Masses 1, 1, 4, 5 and 5 with charges 2, 2, 1, 2 and 3 in a 3D trap, at coupling 0.2

In the 3D continuum (ħ = 1), with no exchange symmetry imposed,
H = p₁²/2 + p₂²/2 + p₃²/8 + p₄²/10 + p₅²/10 + r₁² + r₂² + r₃²/2 + r₄² + 3r₅²/2 + 0.8/r₁₂ + 0.4/r₁₃ + 0.8/r₁₄ + 1.2/r₁₅ + 0.4/r₂₃ + 0.8/r₂₄ + 1.2/r₂₅ + 0.4/r₃₄ + 0.6/r₃₅ + 1.2/r₄₅.
Bound the lowest energy E.

Final and intermediate bounds are rounded outwards (lower ones down, upper ones up), with their coefficients rounded in the safe direction. Gaps come from the printed bounds.

1. No repulsion. Dropping the positive repulsion leaves independent oscillators, so E ≥ (3/2)(√2 + √2 + 1/2 + √10/5 + √15/5) ≥ 7.103.

2. Tangents. By convexity in r², g/r ≥ 3g/(2d) − gr²/(2d³):
d = 1.7: 0.8/r₁₂ ≥ 0.7058 − 0.163r₁₂²/2
d = 1.6: 0.4/r₁₃ ≥ 0.375 − 0.098r₁₃²/2
d = 1.5: 0.8/r₁₄ ≥ 0.8 − 0.238r₁₄²/2
d = 1.5: 1.2/r₁₅ ≥ 1.2 − 0.356r₁₅²/2
d = 2: 0.4/r₂₃ ≥ 0.3 − 0.05r₂₃²/2
d = 1.5: 0.8/r₂₄ ≥ 0.8 − 0.238r₂₄²/2
d = 1.5: 1.2/r₂₅ ≥ 1.2 − 0.356r₂₅²/2
d = 1.4: 0.4/r₃₄ ≥ 0.4285 − 0.146r₃₄²/2
d = 1.4: 0.6/r₃₅ ≥ 0.6428 − 0.219r₃₅²/2
d = 1.3: 1.2/r₄₅ ≥ 1.3846 − 0.547r₄₅²/2
The potential is then at least 7.8367 + Σ Kᵢⱼrᵢ·rⱼ/2, with K = [1.145, 0.163, 0.098, 0.238, 0.356; 0.163, 1.193, 0.05, 0.238, 0.356; 0.098, 0.05, 0.487, 0.146, 0.219; 0.238, 0.238, 0.146, 0.831, 0.547; 0.356, 0.356, 0.219, 0.547, 1.522].

3. A sum of squares. For symmetric B and the mass matrix M, Σ ‖(∇ⱼ + (Br)ⱼ)ψ‖²/(2mⱼ) ≥ 0 says that the kinetic energy plus r·BM⁻¹Br/2 is at least (3/2)Σ Bᵢᵢ/mᵢ. B = [1.05, 0.07, 0.06, 0.14, 0.21; 0.07, 1.07, 0.02, 0.14, 0.2; 0.06, 0.02, 1.33, 0.16, 0.22; 0.14, 0.14, 0.16, 1.88, 0.54; 0.21, 0.2, 0.22, 0.54, 2.59] leaves
K − BM⁻¹B = [0.02396, 0.00198, −0.00007, 0.00348, −0.0057; 0.00198, 0.03118, 0.00447, 0.00336, 0.00748; −0.00007, 0.00447, 0.025975, −0.00232, −0.00199; 0.00348, 0.00336, −0.00232, 0.0202, −0.00196; −0.0057, 0.00748, −0.00199, −0.00196, 0.02586],
which is diagonally dominant, hence nonnegative. Dropping it, E ≥ 7.8367 + (3/2)(1.05 + 1.07 + 1.33/4 + 1.88/5 + 2.59/5) ≥ 12.856.

4. A Gaussian trial state. In exp(−r·Cr/20), ⟨pᵢ²⟩ = 0.15Cᵢᵢ, and each Cartesian component has the covariance 5C⁻¹. A component of rᵢⱼ has the variance σ² = 5(C⁻¹ᵢᵢ + C⁻¹ⱼⱼ − 2C⁻¹ᵢⱼ), and ⟨1/rᵢⱼ⟩ = √(2/π)/σ. Take C = [10, 1, 1, 2, 3; 1, 10, 1, 2, 3; 1, 1, 12, 2, 3; 2, 2, 2, 18, 6; 3, 3, 3, 6, 24], whose leading minors are 10, 99, 1170, 19944, 411426, with C⁻¹ = [43404, −2310, −1890, −2970, −4158; −2310, 43404, −1890, −2970, −4158; −1890, −1890, 35856, −2430, −3402; −2970, −2970, −2430, 25569, −5346; −4158, −4158, −3402, −5346, 19944]/411426.
Kinetic energy: 0.075(10 + 10 + 12/4 + 18/5 + 24/5) = 2.355
Trap: (15/2)(2·43404 + 2·43404 + 35856 + 2·25569 + 3·19944)/411426 ≤ 5.8415
Repulsion: √(164570.4/π)·(0.8/√91428 + 0.4/√83040 + 0.8/√74913 + 1.2/√71664 + 0.4/√83040 + 0.8/√74913 + 1.2/√71664 + 0.4/√66285 + 0.6/√62604 + 1.2/√56205) ≤ 6.6938
So E ≤ 2.355 + 5.8415 + 6.6938 ≤ 14.891.

Result: 12.856 ≤ E ≤ 14.891. The gap is 26.1% of the trial energy's rise above step 1, 7.788.

Second case. With no exchange symmetry imposed,
H = p₁²/2 + p₂²/2 + p₃²/8 + p₄²/10 + p₅²/10 + r₁² + r₂² + r₃²/2 + r₄² + 3r₅²/2 + 2/r₁₂ + 1/r₁₃ + 2/r₁₄ + 3/r₁₅ + 1/r₂₃ + 2/r₂₄ + 3/r₂₅ + 1/r₃₄ + 1.5/r₃₅ + 3/r₄₅.

1. No repulsion. Dropping the positive repulsion leaves independent oscillators, so E ≥ (3/2)(√2 + √2 + 1/2 + √10/5 + √15/5) ≥ 7.10.

2. Tangents. By convexity in r², g/r ≥ 3g/(2d) − gr²/(2d³):
d = 2: 2/r₁₂ ≥ 1.5 − 0.25r₁₂²/2
d = 2: 1/r₁₃ ≥ 0.75 − 0.125r₁₃²/2
d = 2: 2/r₁₄ ≥ 1.5 − 0.25r₁₄²/2
d = 1.8: 3/r₁₅ ≥ 2.5 − 0.515r₁₅²/2
d = 2: 1/r₂₃ ≥ 0.75 − 0.125r₂₃²/2
d = 2: 2/r₂₄ ≥ 1.5 − 0.25r₂₄²/2
d = 1.8: 3/r₂₅ ≥ 2.5 − 0.515r₂₅²/2
d = 1.8: 1/r₃₄ ≥ 0.833 − 0.172r₃₄²/2
d = 1.8: 1.5/r₃₅ ≥ 1.25 − 0.258r₃₅²/2
d = 1.7: 3/r₄₅ ≥ 2.647 − 0.611r₄₅²/2
The potential is then at least 15.73 + Σ Kᵢⱼrᵢ·rⱼ/2, with K = [0.86, 0.25, 0.125, 0.25, 0.515; 0.25, 0.86, 0.125, 0.25, 0.515; 0.125, 0.125, 0.32, 0.172, 0.258; 0.25, 0.25, 0.172, 0.717, 0.611; 0.515, 0.515, 0.258, 0.611, 1.101].

3. A sum of squares. B = [0.89, 0.12, 0.08, 0.15, 0.35; 0.12, 0.89, 0.08, 0.15, 0.35; 0.08, 0.08, 1.04, 0.19, 0.28; 0.15, 0.15, 0.19, 1.66, 0.69; 0.35, 0.35, 0.28, 0.69, 1.91] leaves
K − BM⁻¹B = [0.0229, 0.0058, −0.0019, −0.0034, 0.0015; 0.0058, 0.0229, −0.0019, −0.0034, 0.0015; −0.0019, −0.0019, 0.0139, −0.00312, −0.00398; −0.0034, −0.0034, −0.00312, 0.016635, 0.00004; 0.0015, 0.0015, −0.00398, 0.00004, 0.01156],
which is diagonally dominant, hence nonnegative. Dropping it, E ≥ 15.73 + (3/2)(0.89 + 0.89 + 1.04/4 + 1.66/5 + 1.91/5) ≥ 19.86.

4. A Gaussian trial state. Take C = [8, 1, 1, 2, 4; 1, 8, 1, 2, 4; 1, 1, 8, 2, 3; 2, 2, 2, 13, 7; 4, 4, 3, 7, 18], whose leading minors are 8, 63, 490, 5782, 68915, with C⁻¹ = [9735, −110, −385, −385, −1925; −110, 9735, −385, −385, −1925; −385, −385, 9303, −721, −1099; −385, −385, −721, 6797, −2352; −1925, −1925, −1099, −2352, 5782]/68915.
Kinetic energy: 0.075(8 + 8 + 8/4 + 13/5 + 18/5) = 1.815
Trap: (15/2)(2·9735 + 2·9735 + 9303 + 2·6797 + 3·5782)/68915 ≤ 8.618
Repulsion: √(27566/π)·(2/√19690 + 1/√19808 + 2/√17302 + 3/√19367 + 1/√19808 + 2/√17302 + 3/√19367 + 1/√17542 + 1.5/√17283 + 3/√17283) ≤ 13.468
So E ≤ 1.815 + 8.618 + 13.468 ≤ 23.91.

Result: 19.86 ≤ E ≤ 23.91. The gap is 24.1% of the trial energy's rise above step 1, 16.81.

Third case. With no exchange symmetry imposed,
H = p₁²/2 + p₂²/2 + p₃²/8 + p₄²/10 + p₅²/10 + r₁² + r₂² + r₃²/2 + r₄² + 3r₅²/2 + 4/r₁₂ + 2/r₁₃ + 4/r₁₄ + 6/r₁₅ + 2/r₂₃ + 4/r₂₄ + 6/r₂₅ + 2/r₃₄ + 3/r₃₅ + 6/r₄₅.

1. No repulsion. As in the last case.

2. Tangents. By convexity in r², g/r ≥ 3g/(2d) − gr²/(2d³):
d = 2.3: 4/r₁₂ ≥ 2.608 − 0.329r₁₂²/2
d = 2.3: 2/r₁₃ ≥ 1.304 − 0.165r₁₃²/2
d = 2.2: 4/r₁₄ ≥ 2.727 − 0.376r₁₄²/2
d = 2.2: 6/r₁₅ ≥ 4.090 − 0.564r₁₅²/2
d = 2.3: 2/r₂₃ ≥ 1.304 − 0.165r₂₃²/2
d = 2.2: 4/r₂₄ ≥ 2.727 − 0.376r₂₄²/2
d = 2.2: 6/r₂₅ ≥ 4.090 − 0.564r₂₅²/2
d = 2.2: 2/r₃₄ ≥ 1.363 − 0.188r₃₄²/2
d = 2.2: 3/r₃₅ ≥ 2.045 − 0.282r₃₅²/2
d = 2.2: 6/r₄₅ ≥ 4.090 − 0.564r₄₅²/2
The potential is then at least 26.348 + Σ Kᵢⱼrᵢ·rⱼ/2, with K = [0.566, 0.329, 0.165, 0.376, 0.564; 0.329, 0.566, 0.165, 0.376, 0.564; 0.165, 0.165, 0.2, 0.188, 0.282; 0.376, 0.376, 0.188, 0.496, 0.564; 0.564, 0.564, 0.282, 0.564, 1.026].

3. A sum of squares. B = [0.67, 0.2, 0.12, 0.3, 0.43; 0.2, 0.67, 0.12, 0.3, 0.43; 0.12, 0.12, 0.72, 0.21, 0.3; 0.3, 0.3, 0.21, 1.09, 0.53; 0.43, 0.43, 0.3, 0.53, 1.67] leaves
K − BM⁻¹B = [0.01852, 0.00242, 0.0006, −0.00228, 0.00548; 0.00242, 0.01852, 0.0006, −0.00228, 0.00548; 0.0006, 0.0006, 0.01478, 0.00062, 0.00234; −0.00228, −0.00228, 0.00062, 0.011175, −0.00231; 0.00548, 0.00548, 0.00234, −0.00231, 0.01974],
which is diagonally dominant, hence nonnegative. Dropping it, E ≥ 26.348 + (3/2)(0.67 + 0.67 + 0.72/4 + 1.09/5 + 1.67/5) ≥ 29.45.

4. A Gaussian trial state. Take C = [7, 2, 0, 2, 5; 2, 7, 2, 3, 4; 0, 2, 7, 4, 3; 2, 3, 4, 10, 6; 5, 4, 3, 6, 15], whose leading minors are 7, 45, 287, 1969, 17217, with C⁻¹ = [3420, −486, 699, −168, −1083; −486, 3150, −492, −399, −420; 699, −492, 3400, −1162, −317; −168, −399, −1162, 2767, −712; −1083, −420, −317, −712, 1969]/17217.
Kinetic energy: 0.075(7 + 7 + 7/4 + 10/5 + 15/5) ≤ 1.557
Trap: (15/2)(2·3420 + 2·3150 + 3400 + 2·2767 + 3·1969)/17217 ≤ 12.189
Repulsion: √(6886.8/π)·(4/√7542 + 2/√5422 + 4/√6523 + 6/√7555 + 2/√7534 + 4/√6715 + 6/√5959 + 2/√8491 + 3/√6003 + 6/√6160) ≤ 22.391
So E ≤ 1.557 + 12.189 + 22.391 ≤ 36.14.

Result: 29.45 ≤ E ≤ 36.14. The gap is 23.0% of the trial energy's rise above step 1, 29.04.